Comparing nine minima of two electrons on four charges 1/2

Two electrons move in the continuum around fixed charges 1/2, 1/2, 1/2 and 1/2. In atomic units Ĥ has their kinetic energy and all Coulomb energies, including C/R among the centres. E(R) is the lowest level of the symmetry named:
(a) X(1), X(2), X(3) and X(4) form a regular tetrahedron of edge R: ¹A₁ of Td
(b) X(1), X(2), X(3) and X(4) go round a rhombus of side R, whose angle at X(1) is 60°: ¹Ag of D2h
(c) X(1), X(2), X(3) and X(4) go round a rhombus of side R, whose angle at X(1) is 75°: ¹Ag of D2h
(d) X(2), X(3) and X(4) are each a distance R from X(1), in three perpendicular directions: ¹A₁ of C3v
(e) X(2), X(3) and X(4) form an equilateral triangle of side R, and X(1) is 3R/2 from each of them: ¹A₁ of C3v
(f) X(2), X(3) and X(4) are each a distance R from X(1), with X(2) and X(3) opposite and X(4) at right angles to them: ¹A₁ of C2v
(g) X(1), X(2) and X(3) form an equilateral triangle of side R, and X(4) is a distance R beyond X(3), on the line from the triangle's centre: ¹A₁ of C2v
(h) X(1), X(2) and X(3) form an equilateral triangle of side R, and X(4) is a distance 2R beyond X(3), on the line from the triangle's centre: ¹A₁ of C2v
(i) X(1), X(2), X(3) and X(4) form a chain with bonds R, bond angles of 120° and a dihedral angle of 0°: ¹A₁ of C2v
How do their minima over R compare?

Bounds are rounded outwards (lower ones down, upper ones up). Differences between minima and their percentages come from the printed bounds.

At sizes chosen from an uncertified scan of each curve, correlated Gaussians give upper bounds. Lower bounds come from Bazley's projection of the repulsion, or from Temple's inequality weighted by the inverse kinetic energy, with Bazley's bound on the next level of the same symmetry. Near each minimum:

curve | C | enclosures of E at sizes R
(a) | 6·(1/4)/1 = 1.5 | [−0.60283396, −0.60283118] at 1.915, [−0.60283867, −0.60283591] at 1.92, [−0.60283421, −0.60283151] at 1.931
(b) | 5·(1/4)/1 + (1/4)/1.732 ≈ 1.394 | [−0.58486229, −0.58486125] at 1.8415, [−0.58486430, −0.58486321] at 1.85, [−0.58486207, −0.58486099] at 1.853
(c) | 4·(1/4)/1 + (1/4)/1.218 + (1/4)/1.587 ≈ 1.363 | [−0.58612154, −0.58612045] at 1.7855, [−0.586123184, −0.586122203] at 1.79, [−0.586121663, −0.586120661] at 1.794
(d) | 3·(1/4)/1 + 3·(1/4)/1.414 ≈ 1.280 | [−0.58937401, −0.58936882] at 1.668, [−0.58938415, −0.58937880] at 1.68, [−0.58937376, −0.58936871] at 1.688
(e) | 3·(1/4)/1 + 3·(1/4)/1.5 = 1.25 | [−0.5861795, −0.5861677] at 1.64, [−0.58619447, −0.58618484] at 1.65, [−0.58617638, −0.58616776] at 1.666
(f) | 3·(1/4)/1 + 2·(1/4)/1.414 + (1/4)/2 ≈ 1.229 | [−0.57514219, −0.57513583] at 1.647, [−0.57514908, −0.57514450] at 1.66, [−0.57513944, −0.57513493] at 1.667
(g) | 4·(1/4)/1 + 2·(1/4)/1.932 ≈ 1.259 | [−0.56441062, −0.56440359] at 1.731, [−0.56441990, −0.56441385] at 1.74, [−0.56440996, −0.56440361] at 1.753
(h) | 3·(1/4)/1 + (1/4)/2 + 2·(1/4)/2.909 ≈ 1.047 | [−0.5321180, −0.5321073] at 1.6, [−0.53213041, −0.53212247] at 1.61, [−0.53211486, −0.53210695] at 1.627
(i) | 3·(1/4)/1 + 2·(1/4)/1.732 + (1/4)/2 ≈ 1.164 | [−0.55683062, −0.55682720] at 1.603, [−0.55683856, −0.55683463] at 1.61, [−0.55683167, −0.55682682] at 1.621

Scaling lengths by R turns R²Ĥ into a kinetic energy plus R times a fixed potential, so R²E is concave and lies above its chords. The chords through those sizes bound the minimum, and chords through further ones, which are not listed, show that E is higher in the rest of the range given. Where that range is open at one end or both, bounds without the electrons' repulsion cover what remains.

curve | sizes solved | range | R at the minimum | minimum | above (a)
(a) | 12 | all R | 1.915 to 1.931 | [−0.6028417, −0.60283591] | —
(b) | 13 | all R | 1.8415 to 1.853 | [−0.5848665, −0.58486321] | [0.01796941, 0.01797849] (±0.025%)
(c) | 13 | all R | 1.7855 to 1.794 | [−0.58612348, −0.586122203] | [0.01671243, 0.016719497] (±0.021%)
(d) | 12 | all R | 1.668 to 1.688 | [−0.5893876, −0.58937880] | [0.01344831, 0.01346290] (±0.054%)
(e) | 11 | all R | 1.64 to 1.666 | [−0.5862006, −0.58618484] | [0.01663531, 0.01665686] (±0.065%)
(f) | 12 | all R | 1.647 to 1.667 | [−0.5751549, −0.57514450] | [0.02768101, 0.02769720] (±0.029%)
(g) | 12 | all R | 1.731 to 1.753 | [−0.5644236, −0.56441385] | [0.03841231, 0.03842785] (±0.020%)
(h) | 12 | all R | 1.6 to 1.627 | [−0.5321384, −0.53212247] | [0.07069751, 0.07071923] (±0.015%)
(i) | 12 | all R | 1.603 to 1.621 | [−0.5568421, −0.55683463] | [0.04599381, 0.04600707] (±0.014%)

The minima are ordered (a) < (d) < (e) < (c) < (b) < (f) < (g) < (i) < (h). At R = 1.92, (a) is at least 0.01344831 below each of the others anywhere in its range. Nothing is proved about other shapes.